The lowest P° level of three bosons on a centre of charge 12, by a homotopy in the repulsion

Three identical spinless bosons of unit mass and charge −1 move around a fixed charge Z = 12. In the continuum and in atomic units, H = Σᵢ(pᵢ²/2 − 12/rᵢ) + Σᵢ<ⱼ 1/rᵢⱼ. The sector P° has L = 1 and odd parity, with multiplets at E₁ ≤ E₂ ≤ …. Enclose E₁, starting from the fact that E₃ and the levels below it are at least what they would be without repulsion.

Bounds on energies are rounded outwards (lower ones down, upper ones up), with the limit on Z rounded down. Gaps and distances come from the printed numbers.

In lengths 1/Z, H/Z² = H₀ + λV, where H₀ is hydrogenic, V is the repulsion and λ = 1/Z. As V ≥ 0, each level eₖ(λ) rises with λ, so a lower bound proved at one λ holds at all larger ones. Near λ = 0:
k | configuration | eₖ(0) | slope
1 | 1s²2p | −9/8 ≥ −1.12500 | 1.1447
2 | 1s²3p | −19/18 ≥ −1.05556 | 0.8517
3 | 1s²4p | −33/32 ≥ −1.03125 | 0.7517

Temple's inequality needs a lower bound on e₂ above the trial energy. To first order, e₁ passes e₂(0) at Z = 1.1447/0.06944 = 16.5. So we start higher, from ρ = e₃(0), and raise λ, if there's room, until the level beneath has nearly reached ρ. The Lehmann–Goerisch method, in ball arithmetic, then bounds all levels under ρ from below, and the best bound so far on the top one is the next ρ. The trial functions are sums of Gaussians exp(−Σ aᵢⱼ rᵢ·rⱼ) times one component of a vector u, with u linear in the rᵢ, projected on P°.

1. λ = 0.0285, with ρ = −1.03125 ≤ e₃. First order would put e₂ at −1.0313. With 280 Gaussians (31 s) the Ritz values are −1.09298 and −1.03160, and the lower bounds −1.09300 and −1.03220. The top Ritz value is 0.00035 below ρ, and the new bound on e₂ is 0.00060 below that.

So E₂ ≥ −1.03220Z² for every Z ≤ 35.0. The chain has kept 96% of the distance from e₂(0) to e₃(0). With this ρ, one vector of 240 Gaussians, reoptimized for each Z, gives the following, where gaps are relative to the upper bound's rise above e₁(0).
Z | e₁ ≤ | distance below ρ | e₁ ≥ | gap
11 | −1.027120 | −0.005080 | no bound | –
12 | −1.034811 | 0.002611 | −1.034862 | 0.057%
13 | −1.041383 | 0.009183 | −1.041399 | 0.019%
15 | −1.052025 | 0.019825 | −1.052033 | 0.011%

For Z = 12, multiplying by 144 gives −149.02013 ≤ E₁ ≤ −149.01278 and E₂ − E₁ ≥ 0.37. The bare e₂(0) would have been 0.021 too low. No such chain can start above H₀'s continuum, which is no higher than −1 in this sector. To first order e₁ gets there at Z = 9.2.